Inner projections for two charged anyons with statistics parameter 2/3 in a trap

Two anyons in a plane gain the phase exp(iπα), α = 2/3, on exchange, and their wavefunction vanishes at contact. They have H = ½(p₁² + p₂² + r₁² + r₂²) + V in oscillator units, with V = 2/r at distance r. E is the second level with relative angular momentum −2 + α and an unexcited centre of mass.

Bounds are rounded outwards (lower ones down, upper ones up). Gaps come from the printed numbers.

Write the state as f(r) times the free r^(4/3) exp(−r²/4). On f, H = 10/3 + K + V, and means ⟨…⟩ have the weight r^(11/3) exp(−r²/2). Here Krᵏ = k rᵏ − k(k + 8/3) rᵏ⁻², so Kr = −(11/3)/r + r and Kr² = −28/3 + 2r². Its levels are 0, 2, 4, 6, … ⟨Krᵏ⟩ = 0 and ⟨r⟩ = μ = √2 Γ(17/6)/Γ(7/3) ≈ 2.048363 give ⟨r⁻¹⟩ = (3/11)μ, ⟨r²⟩ = 14/3, ⟨r³⟩ = (17/3)μ, ⟨r⁴⟩ = 280/9 and ⟨r⁵⟩ = (391/9)μ.

Schwarz's inequality gives V ≥ |g⟩⟨g|/⟨g²/V⟩ for any g. Choosing g = (K − ε)f makes this weaker repulsion solvable: it lifts as many of K's levels above ε as the quadratic form G = ⟨fg⟩ + ⟨g²/V⟩ has negative directions. Try f = 1 − (3/14)r², with Kf = 2 − (3/7)r² and 1/V = r/2:
⟨f²⟩ = ⟨1 − (3/7)r² + (9/196)r⁴⟩ = 1 − 2 + 10/7 = 3/7
⟨rf²⟩ = ⟨r − (3/7)r³ + (9/196)r⁵⟩ = μ − (17/7)μ + (391/196)μ = (111/196)μ.
So G ≈ 0.58002(ε − 2)² − 0.42857(ε − 2), negative from 2.000 to 2.739. Hence E − 10/3 ≥ 2.738.

At ε = 2.925, one of two levels must be lifted:
f = 1 + 1.43r − 0.792r²
g ≈ −5.24333/r + 4.467 − 2.75275r + 0.7326r² (used unrounded)
⟨fg⟩ ≈ ⟨−5.2433333/r − 3.0309667 + 7.78778r − 6.7416965r² + 3.227796r³ − 0.5802192r⁴⟩ ≈ −2.05415
⟨g²/V⟩ ≈ ⟨13.746272/r − 23.42197 + 24.41063r − 16.1378r² + 7.0613405r³ − 2.0166647r⁴ + 0.26835138r⁵⟩ ≈ 2.05307.
G ≈ −0.00108 < 0, so E − 10/3 ≥ 2.925. Bazley's projection on 2, 3, 4, 8 and 16 of K's eigenfunctions gives 2.842, 2.915, 2.932, 2.9478 and 2.9514.

Building f from the first n of 1, r, r², …, with Rayleigh–Ritz in the same, encloses E − 10/3. Gaps are relative to V's shift of this level, about 0.953.
n | lower | upper | gap | time
3 | 2.925 | 2.964 | 4.1% | 10 ms
4 | 2.9527325 | 2.9527349 | 0.00025% | 10 ms
6 | 2.95273449448 | 2.95273449511 | 6.6×10⁻⁸% | 20 ms
So 6.28606782781 ≤ E ≤ 6.28606782845.